The first gap of a non-separable two-dimensional optical lattice, without searching the zone

An atom in the infinite continuum has H = −(∂x² + 1.5∂y²) + V, of period 2π in each coordinate, with

V = −C₁ − 1.5 C₂ + 2 C₃ − C₄ − 0.4 C₅
C₁ = cos x
C₂ = cos y
C₃ = cos 2x
C₄ = cos x cos y
C₅ = cos 2y

All quantities are dimensionless, and Eₙ(k) is the nth Bloch level. Bound Δ = min E₂(k) − max E₁(k).

Bounds are rounded outwards (lower ones down, upper ones up). Percentages and bounds on Δ come from the printed numbers.

First compare with separable potentials. For factors in [−1, 1], a product falls short of 1 by at most the sum of their shortfalls, and is at most the mean of their squares. Both bounds are exact at the origin:

−1 + cos x + cos y ≤ C₄ ≤ 1/2 + (1/4) cos 2x + (1/4) cos 2y
V ≥ V₋ = −0.5 − cos x + 1.75 cos 2x − 1.5 cos y − 0.65 cos 2y
V ≤ V₊ = 1 − 2 cos x + 2 cos 2x − 2.5 cos y − 0.4 cos 2y

Their bands are sums of one-dimensional bands, whose edges are periodic or antiperiodic levels. Leaving out the constants:

axis | V₋: band 1 starts above | V₋: band 2 starts above | V₊: band 1 ends below
x | −0.496 | −0.125 | −0.898
y | −0.721 | 1.021 | −1.353

So E₁ ≤ 1 − 0.898 − 1.353 = −1.251 and, exciting along x, E₂ ≥ −0.5 − 0.125 − 0.721 = −1.346. These bounds overlap, so they don't decide whether there is a gap.

Next put walls at x, y = ±π. Every Bloch state is allowed by free (Neumann) walls, and every state within hard (Dirichlet) walls obeys any Bloch condition. So at all k, E₂ is at least the second free level N₂, and E₁ at most the first hard level D₁. The box's states separate by parity. Term by term V ≥ −(1×1 + 1.5×1 + 2×1 + 1×1 + 0.4×1) = −5.9, and subdividing the cell proves V ≥ v = −4.16.

The factor cosⁿ(x/2) vanishes on the walls, and has ⟨−∂x²⟩ = n²/(8n − 4) and ⟨cos hx⟩ = n!²/[(n − h)!(n + h)!]. The product with n = 1 and 3 has kinetic energy 1/4 + 27/40, and ⟨C₁⟩ = 1/2, ⟨C₂⟩ = 3/4, ⟨C₃⟩ = 0, ⟨C₄⟩ = 3/8 and ⟨C₅⟩ = 3/10. So D₁ ≤ −1.195.

N₂ is the least of the second all-even free level and the other parities' lowest ones.

In large bases of sines and cosines, Ritz's method and a Schur complement, with V ≥ −4.16 on the omitted functions, give:

walls | first function | its energy | lowest level | second level
free | 1 | 0 | [−1.449, −1.448] | [1.001, 1.002]
free | sin(y/2) | 1.125 | [0.427, 0.428] | –
free | sin(x/2) | 0.75 | [−0.96442, −0.96441] | –
free | sin(x/2) sin(y/2) | 1.625 | [0.711, 0.712] | –
hard | cos(x/2) cos(y/2) | −0.875 | [−1.39767, −1.39766] | –

So N₂ ≥ −0.96442, from the sin(x/2) level, D₁ ≤ −1.39766, and Δ ≥ 0.43324. Conversely, E₂ ≤ −0.96441 at k = (1/2, 0) and E₁ ≥ −1.39767 at (1/2, 1/2), so Δ ≤ 0.43326. Reflected in the walls, a box's states are Bloch states, and here the walls lose nothing within the precision. Smaller bases, with at least one function for each level, fall short of that upper bound on Δ as follows.

kinetic energy up to | free functions | N₂ ≥ | D₁ ≤ | Δ ≥ | relative shortfall | time
1 | 5 | −2.89 | −0.87 | −2.02 | 566% | 8 ms
2.5 | 10 | −2.01 | −0.87 | −1.14 | 363% | 16 ms
5 | 17 | −1.05 | −1.21 | 0.16 | 63% | 7 ms
10 | 33 | −0.976 | −1.395 | 0.419 | 3.3% | 10 ms
20 | 60 | −0.9645 | −1.3965 | 0.4320 | 0.29% | 10 ms
40 | 117 | −0.96442 | −1.39766 | 0.43324 | 0.0046% | 25 ms

Moving one pair of walls to 0 and 2π gives N₂ ≥ −1.422 and D₁ ≤ −0.929 for x; N₂ ≥ −1.424 and D₁ ≤ 0.499 for y. Each of these fails to separate the bands.